69 electrons in a three-dimensional parabolic dot

N = 69 electrons have H = Σ½(pᵢ² + rᵢ²) + ΣV(rᵢⱼ) on ℝ³, in oscillator units, with V = 4/r for each of 2346 pair distances r. This is Hooke's atom with ω = 1/16 in atomic units. E is the ground-state energy.

Bounds are rounded outwards (lower ones down, upper ones up), and the constants in the tangent and Onsager bounds in the safe direction. Gaps come from the printed numbers.

Filling shells gives 2 × 1.5 + 6 × 2.5 + 12 × 3.5 + 20 × 4.5 + 29 × 5.5 = 309.5 for V = 0, of which 308 is internal. Keeping fractions x of the internal kinetic energy and y of the trap leaves 308√(xy).

Tangent: convexity in r² gives 1/r ≥ 3/(2 × 6.6) − r²/(2 × 6.6³). Over 2346 pairs that uses 69 × 4/6.6³ ≤ 0.96002 of the trap, so E ≥ 1.5 + 308√0.03998 + 14076/6.6, at least 2195.81.

Pairs: give them 0.8 of the kinetic energy and 0.99 of the trap, as 1.6p²/69 + 0.99r²/138 + 4/r each. Its levels are certified to be at least 0.9409 if even and 0.9420 if odd, and the Young diagram [2³⁴,1] allows the most even pairs, (2346 − 1122)/2 = 612. So E ≥ 1.5 + 308√(0.2 × 0.01) + 612 × 0.9409 + 1734 × 0.9420 ≥ 2224.53. Giving them everything, as Hall and Post do, yields 2224.88, which is better.

Onsager: centre a countercharge 69 on the centre of mass, ρ = 0, filling a ball of radius 6.6. Its potential is at least 103.5(1 − ρ²/130.68)/6.6, and its self-energy is 2856.6/6.6. Spreading each electron in a ball of radius 6.6/∛69 costs at most 0.9∛69/6.6. As field energy is positive, ΣV + 0.9600134 × ½Σρᵢ² ≥ 4 × (649.22727 − 38.59201) up to rounding, so E ≥ 1.5 + 308√0.0399866 + 2442.54104, at least 2505.63.

From above, average the C(30, 29) determinants of least quanta at internal frequency Ω. By relative quanta q, with 1/r in units of √(Ω/2π):
q | pairs | ⟨1/r⟩ | product
0 | 6807/64 | 2 | 212.719
1 | 8937/16 | 4/3 | 744.750
2 | 7275/32 | 7/6 | 265.234
3 | 21255/32 | 1 | 664.219
4 | 5955/32 | 11/12 | 170.586
5 | 399 | 5/6 | 332.500
6 | 2583/32 | 25/32 | 63.062
7 | 3591/32 | 35/48 | 81.826
8 | 735/64 | 133/192 | 7.955
The sum is 2542.851, so the energy is 1.5 + 154(Ω + 1/Ω) + 4057.803√Ω, and Ω = 0.18 gives E ≤ 2606.36.

Relative to the shift 2606.36 − 309.5, the gaps are 18% for the tangent, 17% for pairs and 4.4% for Onsager, so 2505.63 ≤ E ≤ 2606.36.

For other N:
N | free | tangent point | tangent bound | radius | Onsager | Ω | upper
34 | 123 | 5.25 | 672.44 | 5.25 | 748.45 | 0.23 | 793.15
68 | 304 | 6.6 | 2142.63 | 6.55 | 2444.55 | 0.18 | 2543.35
70 | 315 | 6.65 | 2249.04 | 6.6 | 2567.49 | 0.17 | 2669.83
138 | 783 | 8.3 | 6980.37 | 8.25 | 8102.15 | 0.14 | 8332.69